Rotational levels of ¹³⁸Ba¹¹B up to J = 80

For the ⁴Σ⁻ state of ¹³⁸Ba¹¹B, with electron spin ignored, let ρ = r/(2.562 Å) > 0 be the scaled bond length and z = 1 − 1/ρ. At rotational quantum number J, in cm⁻¹,

H_J = 0.2519(−d²/dρ² + J(J + 1)/ρ²) + V, V = 154000z² − 86000z³ − 415000z⁴ + 23000z⁵ + 4000000z⁶.

The constant B = 0.2519 belongs to the reduced mass 10.195 u. V was fitted to B3LYP/def2-TZVPP energies from 2.23 to 3.06 Å (rms error 1 cm⁻¹ about its unrounded minimum) and made to keep a single well outside that range; the rounded numbers define H_J.

Bound the lowest eigenvalue E(J) for J ≤ 80, and the rotational constant B₀ = 0.2519⟨1/ρ²⟩ of the J = 0 state. All claims are about this model, not about experiment.

Bounds, including the coefficients of linear ones, the range of B₀'s percentage change and any figure marked "at least", are rounded outwards (lower ones down, upper ones up). Gaps and percentages come from the printed numbers.

By Sturm's theorem V ≥ 122450(z − 0.00026)² − 0.05 for all z < 1. The right side is Kratzer's potential, 122450/ρ² − 244836.3/ρ + 122386.3. Its 1/ρ² term joins the centrifugal one, leaving a Coulomb problem at any J. With g = 122450/0.2519 = 486105.597 and n = ½ + √(g + (J + ½)²),

E(J) ≥ 122450·0.99974²·(1 − g/n²) − 0.05.

At J = 0, n = 697.712914 and E ≥ 175.3; at J = 80, n = 702.344603 and E ≥ 1781.9. The curve 122000z², also under V and with its own g = 484319.174, gives a lower bound β on the next level when n is raised by 1.

Trial functions ρ^p exp(−bρ) have rational moments. For J = 0 take p = 778.4 and b = 777, so that (1556.8 − k)⟨zᵏ⁺¹⟩ = (2.8 − 2k)⟨zᵏ⟩ + k⟨zᵏ⁻¹⟩ and ⟨z⟩ = 0.00180, ⟨z²⟩ = 0.000643681, ⟨z³⟩ = 1.817×10⁻⁶, ⟨z⁴⟩ = 1.239×10⁻⁶, ⟨z⁵⟩ = 5.31×10⁻¹⁰ and ⟨z⁶⟩ = 3.99×10⁻⁹. The kinetic energy is 0.2519·777²/1555.8 = 97.7499 and ⟨V⟩ = 99.1269 − 0.1562 − 0.5142 + 1×10⁻⁵ + 0.0160. The sum ε, rounded up below, is an upper bound, and with the variance σ² Temple's lower bound is ε − σ²/(β − ε).

J | Kratzer's bound | p | b | ε | σ² | β | Temple's bound
0 | 175.3 | 778.4 | 777 | 196.223 | 11.6 | 524.2 | 196.186
20 | 280.7 | 777.95 | 776 | 301.631 | 11.9 | 629.3 | 301.593
40 | 585.9 | 777.5 | 774 | 606.987 | 12.6 | 933.3 | 606.947
60 | 1087.9 | 776.1 | 770 | 1109.870 | 13.9 | 1433.4 | 1109.826
80 | 1781.9 | 774.7 | 765 | 1806.294 | 15.5 | 2124.7 | 1806.244

At J = 80 the gap between the bounds, relative to the rotational energy 1610, is 1.5% with Kratzer's curve (200 ms) and 0.0031% with Temple's (60 ms, given β). Mixing in the powers ρ^(p−2) to ρ^(p+2) gives [1806.279789, 1806.279796], or 4.3×10⁻⁷% (3 ms, given β, p and b), and with ρ^(p−4) to ρ^(p+4) the gap is 6.2×10⁻⁸% (6 ms). Those nine functions give 196.212150 ≤ E(0) ≤ 196.212151, 301.619896 ≤ E(20) ≤ 301.619897, 606.975051 ≤ E(40) ≤ 606.975052, 1109.857291 ≤ E(60) ≤ 1109.857292 and 1806.279794 ≤ E(80) ≤ 1806.279795.

H_J is linear in λ = J(J + 1), so E is a minimum of linear functions and concave in λ. It lies above the chord from λ = 0 to 6480, and below the line given by the J = 0 trial function, whose ⟨1/ρ²⟩ is 1554²/(1556.8·1555.8). For all 81 values of J at once,

196.212 + 0.248467λ ≤ E(J) ≤ 196.223 + 0.251157λ.

At J = 40 (λ = 1640) this reads 603.69788 ≤ E ≤ 608.12048. The chord loses 3.3 there, against 21 for Kratzer's curve.

B₀ is the slope at λ = 0, so it lies between the slopes of the chords on either side. The operator is just as well defined for the unphysical λ = ±¼. Thirteen functions give E ≥ 196.149364267 at λ = −¼, E ≤ 196.212150568 at 0 and E ≥ 196.274936816 at ¼, so 0.25114499 ≤ B₀ ≤ 0.25114521. Zero-point motion thus changes the rotational constant of ¹³⁸Ba¹¹B by −0.2998% to −0.2996%. Dunham's first-order estimate, with ω = 2√(0.2519·154000) and a₁ = −86000/154000 − 2, is B + 3B²(1 + a₁)/ω = 0.25114688, too high by at least 1.6×10⁻⁶.

Concavity also makes the rigid rotor E(0) + B₀λ an upper bound. Its certified excess, beside the usual centrifugal estimate (0.2519²/154000)λ², is:

J | excess | estimate
20 | [0.073148, 0.073244] | 0.072683
40 | [1.11488, 1.11525] | 1.10821
60 | [5.54552, 5.54633] | 5.5195
80 | [17.3518, 17.3534] | 17.3016

At J = 80 the estimate is too low by at least 0.050.

Gaps and ratios use the printed bounds unless stated. Intermediate decimals and uncertified values are each rounded from full precision.